Quantum energy of scalar vibrations on a three-dimensional net with coordination 5, 6 and 7 at T = 1/10

The infinite net has sites A, B and C in each cell (r₁,r₂,r₃). The bonds are A–B, A–B(−1,0,0), A–B(−1,1,0), A–B(−1,0,−1), A–C, A–C(0,0,−1), A–C(−1,0,−1), B–C, B–C(0,1,0) and their translates, where a bare letter means cell 0. Each site has one displacement u, with mass 1. Bonds have energy ½κ(u − u′)², with κ = 1 on every bond. With ħ and Boltzmann's constant 1, bound W, the excess of the quantum over the classical mean energy per mode.

Bounds are rounded outwards (lower ones down, upper ones up), and the gaps between them come from the printed numbers. The factor by which the site weights grow is rounded up to a multiple of 1/2.

W is the mean of g = T(y coth y − 1), y = 5√x, over the eigenvalues x = ω² of D, the matrix of force constants. As a sum of 2Tx/(x + ν²) over Matsubara frequencies ν, g(x) has derivatives of alternating sign. The absolute entries of D map the site weights (6, 5, 4) to (74, 62, 48), at most 25/2 times as much, so x ≤ 25/2.

Summing the squares in a row of Dᵏ gives the diagonal of D²ᵏ.
At A, D²: 7² + 7×1² = 56; D⁴: 56² + 2×13² + 3×12² + 2×11² + 7×2² + 14×1² = 4190; D⁶: 476² + 142² + 140² + 2×123² + 122² + 2×104² + 6×37² + 34² + 3×18² + 4×17² + 16² + 4×15² + 2×14² + 7×4² + 4×3² + 19×2² + 22×1² = 346406.
At B, D²: 6² + 6×1² = 42; D⁴: 42² + 2×13² + 2×12² + 11² + 9² + 4×2² + 20×1² = 2628; D⁶: 322² + 142² + 140² + 2×123² + 102² + 66² + 2×34² + 2×33² + 2×18² + 8×17² + 7×16² + 2×15² + 14² + 4×4² + 6×3² + 18×2² + 18×1² = 198562.
At C, D²: 5² + 5×1² = 30; D⁴: 30² + 12² + 3×11² + 9² + 3×2² + 18×1² = 1518; D⁶: 204² + 122² + 2×104² + 102² + 66² + 34² + 2×33² + 3×18² + 2×17² + 2×16² + 8×15² + 3×14² + 3×4² + 6×3² + 19×2² + 20×1² = 100874.

For k = 0, 1, …, the moments mₖ = ⟨xᵏ⟩ begin 1, 6, 128/3, 334, 8336/3, 24096, 645842/3, 5900108/3. The means of (25/2 − x)xᵏ begin 13/2, 97/3, 598/3, 4189/3, 31912/3, 257758/3.

A Gauss, Radau or Lobatto rule replaces the spectrum by a few weighted nodes with the same moments up to order K, fixing none, one or both ends of x's range as nodes. The others are the roots of a polynomial that is orthogonal under the weight which vanishes at those ends. The rule integrates a Hermite interpolant of g, whose remainder has one sign, so rules with a node at 0 give lower bounds and the others upper bounds.
K = 1: Lobatto gives (13/25) g(0) + (12/25) g(25/2), so W ≥ 0.800.
   Gauss gives g(6), so W ≤ 1.125.
K = 2: Radau gives (5/32) g(0) + (27/32) g(64/9), so W ≥ 1.040.
   Radau gives (507/587) g(194/39) + (80/587) g(25/2) ≈ 0.8768 + 0.2273, so W ≤ 1.105.
K = 3: Lobatto gives 0.1004 g(0) + 0.8279 g(598/97) + 0.07169 g(25/2) ≈ 0 + 0.9450 + 0.1196, so W ≥ 1.064.
   Gauss, from the roots of 30x² − 351x + 826, gives 0.47100 g(3.2637) + 0.5290 g(8.436) ≈ 0.3783 + 0.7153, so W ≤ 1.094.
K = 4: Radau, from the roots of 413x² − 5448x + 15751, gives 0.04345 g(0) + 0.54500 g(4.2795) + 0.41155 g(8.9118) ≈ 0 + 0.5092 + 0.5731, so W ≥ 1.0823.
   Radau, from the roots of 4504x² − 47359x + 97458, gives 0.37405 g(2.8074) + 0.59978 g(7.707) + 0.026167 g(25/2) ≈ 0.2760 + 0.7726 + 0.0436, so W ≤ 1.0922.
K = 5: Lobatto, from the roots of 16243x² − 196814x + 511885, gives 0.03147 g(0) + 0.4675 g(3.780) + 0.48756 g(8.3367) + 0.01344 g(25/2) ≈ 0 + 0.4077 + 0.6551 + 0.0224, so W ≥ 1.0852.
   Gauss, from the roots of 2053x³ − 35178x² + 173024x − 222918, gives 0.20965 g(2.0205) + 0.503126 g(5.72103) + 0.287223 g(9.39339) ≈ 0.12804 + 0.55139 + 0.41143, so W ≤ 1.0909.
K = 6: Radau, from the roots of 37153x³ − 701343x² + 3985064x − 6502773, gives 0.01649 g(0) + 0.2950 g(2.830) + 0.4571 g(6.433) + 0.2314 g(9.614) ≈ 0 + 0.2186 + 0.5340 + 0.3356, so W ≥ 1.0882.
   Radau, from the roots of 1208227x³ − 19291062x² + 86982626x − 100642182, gives 0.168077 g(1.784) + 0.473270 g(5.1951) + 0.353488 g(8.9873) + 0.00516533 g(25/2) ≈ 0.09544 + 0.49203 + 0.49451 + 0.00861, so W ≤ 1.0906.

Gaps are relative to the last row's midpoint, W ≈ 1.09, and some odd K are skipped.
K | W ≥ | W ≤ | gap/W
6 | 1.0882 | 1.0906 | 0.22%
7 | 1.0887 | 1.0903 | 0.15%
8 | 1.08928 | 1.09016 | 0.081%
10 | 1.08970 | 1.09002 | 0.029%
12 | 1.08982 | 1.08996 | 0.013%
14 | 1.089873 | 1.089929 | 0.0051%
16 | 1.089892 | 1.089918 | 0.0024%
These rules and 16 exact moments took 0.1 s. The Wigner–Kirkwood series begins 5 − 1600/27 + 208750/189 − 13025000/567 ≈ −21922, with growing terms. At K = 8, knowing only x ≤ 25 gives W ≤ 1.09021, and having no ceiling W ≤ 1.09026, which multiply the gap by 1.1 and 1.1.

The derivatives of √x and ln x alternate too, so the K = 16 rules put the zero-point energy per mode at 1.18973 ≤ ⟨ω⟩/2 ≤ 1.18990. For the classical free energy T⟨ln(ω/T)⟩ they give only the upper bound 0.3133, since the lower rule has a node at ω = 0.